Two qubits with antisymmetric exchange, and two modes with transverse and bond coupling

With Pauli matrices X, Y, Z and untruncated oscillators a and b, in units of a's quantum,
H = 0.25(Z₁ + Z₂) − 0.5(X₁Z₂ − Z₁X₂) + a†a + b†b + 0.3(X₁ + X₂)(a + a†) + 0.2(X₁Z₂ − Z₁X₂)(b + b†).
Bound the ground energy E from below, by sums of squares and by constraints on the ground state's moments.

Bounds are rounded outwards (lower ones down, upper ones up). Gaps and percentages come from the printed numbers.

H is real. A Ritz state with up to 8 quanta gives E ≤ −1.34330613, which is S ≈ 0.225 below the uncoupled level at −1.118. Dropping the squares A†A with A = 0.3(X₁ + X₂) + a and A†A with A = 0.2(X₁Z₂ − Z₁X₂) + b leaves −0.26 + 0.25(Z₁ + Z₂) − 0.18X₁X₂ − 0.5(X₁Z₂ − Z₁X₂) + 0.08Y₁Y₂, so E ≥ −1.4603, a gap of 0.52 S.

Any other squares A†A may be dropped too, if what remains acts on the qubits alone. Letting A combine a, a†, b, b† and qubit operators of the same symmetry gives −1.3491, closing 95% of that gap. Further terms in A, the best pair first, with the runners-up in brackets:
X₁a and X₁a†: −1.3468, 97% closed (in their place, the pair with X₂a would reach about −1.3468 and that with X₁b −1.3468).
iY₁Z₂a and iY₁Z₂a†: −1.3449, 99% closed (in their place, the pair with X₂a would reach about −1.3450 and that with iY₁X₂a −1.3455).
Z₁X₂b and Z₁X₂b†: −1.34396, 99% closed (in their place, the pair with iY₂b would reach about −1.34428 and that with X₁Z₂b −1.34428).

Pruned and rounded, such a certificate is H = R + Σ Qᵢⱼvᵢ†vⱼ, with Q positive semidefinite and given by its lower triangle:
v = (X₁, X₂, iX₁Y₂, X₁Z₂, iY₁X₂, Z₁X₂, a, a†, b),
Q = [0.189; 0.109, 0.189; 0.113, 0.175, 0.197; −0.007, −0.037, −0.046, 0.055; −0.175, −0.113, −0.146, 0.022, 0.197; −0.037, −0.007, −0.022, −0.037, 0.046, 0.055; 0.233, 0.233, 0.089, 0.02, −0.089, 0.02, 0.95; 0.067, 0.067, 0.089, −0.02, −0.089, −0.02, 0, 0.05; 0, 0, 0, 0.2, 0, −0.2, 0, 0, 1].
Expanding reproduces H's terms with oscillators, here up to adjoints:
X₁a: 0.233 + 0.067 = 0.3
X₂a: 0.233 + 0.067 = 0.3
X₁Z₂b: 0.2
Z₁X₂b: −0.2
a†a: 0.95 + 0.05 = 1
b†b: 1
iX₁Y₂a: −0.089 + 0.089 = 0
X₁Z₂a: 0.02 − 0.02 = 0
iY₁X₂a: 0.089 − 0.089 = 0
Z₁X₂a: 0.02 − 0.02 = 0
What remains is R = −0.932 − 0.092(X₁ − X₂) + 0.264(Z₁ + Z₂) − 0.218X₁X₂ − 0.15(X₁Z₂ − Z₁X₂) + 0.074Y₁Y₂ + 0.292Z₁Z₂, whose lowest eigenvalue gives E ≥ −1.37. This short version closes 77% of the first gap.

Allowing every A that is linear in the oscillators is the same as minimizing ⟨H⟩ over moments of degree 2 with all ⟨A†A⟩ ≥ 0, and gives −1.3433115. An eigenstate also has ⟨[H, O]⟩ = 0.
A ground state has ⟨O†[H, O]⟩ ≥ 0 as well, since O cannot lower its energy. The cases that limit the fourth moments are
O = a²: ⟨0.6(X₁a†²a + X₂a†²a) + 2a†²a²⟩ ≤ 0.
O = ab: ⟨0.3(X₁a†b†b + X₂a†b†b) + 0.2(X₁Z₂a†b†a − Z₁X₂a†b†a) + 2a†b†ab⟩ ≤ 0.
O = b²: ⟨0.4(X₁Z₂b†²b − Z₁X₂b†²b) + 2b†²b²⟩ ≤ 0.

In the table O runs over the products whose commutator fits the degree, and ⟨Oᵢ†[H, Oⱼ]⟩ is a positive matrix.
constraints | moments | lower bound | gap/S | time
degree 2: squares | 125 | −1.3433115 | 2.4e-5 | 20 ms
and [H, O] | 125 | −1.3433098 | 1.6e-5 | 30 ms
and O†[H, O] | 125 | −1.3433098 | 1.6e-5 | 40 ms
degree 4: squares alone | 571 | −1.3433115 | 2.4e-5 | 0.4 s
and O†[H, O] for O = a², ab, b² | 571 | −1.34330650 | 1.6e-6 | 0.6 s
and [H, O] | 571 | −1.34330633 | 8.9e-7 | 0.8 s
and O†[H, O] | 571 | −1.34330614* | 4.4e-8 | 1 s
*Proved, but the solver was too inaccurate to tell whether these constraints give more.
Squares of degree 4 alone gain nothing, as their quartic terms cannot cancel. The solver's residuals are bounded with the ground state's ‖aᵏψ‖ ≤ 0.6ᵏ and ‖bᵏψ‖ ≤ 0.4ᵏ, which follow from taking those powers for O. Maximizing ⟨H⟩ under the last row's constraints gives E ≤ −1.3433061 with no trial state.

With ⟨H⟩ held below the Ritz bound, the sixth row encloses these moments of the equal mixture of ground states:
moment | first row's optimum (uncertified) | proved
⟨Z₁⟩ | −0.362 | [−0.3616, −0.3615]
⟨Z₂⟩ | −0.362 | [−0.3616, −0.3615]
⟨X₁Z₂⟩ | 0.882 | [0.8819, 0.8820]
⟨Z₁X₂⟩ | −0.882 | [−0.8820, −0.8819]
⟨X₁a⟩ | −0.163 | [−0.1625, −0.1624]
⟨X₂a⟩ | −0.163 | [−0.1625, −0.1624]
⟨X₁Z₂b⟩ | −0.330 | [−0.3298, −0.3297]
⟨Z₁X₂b⟩ | 0.330 | [0.3297, 0.3298]
⟨a²⟩ | 0.098 | [0.0974, 0.0975]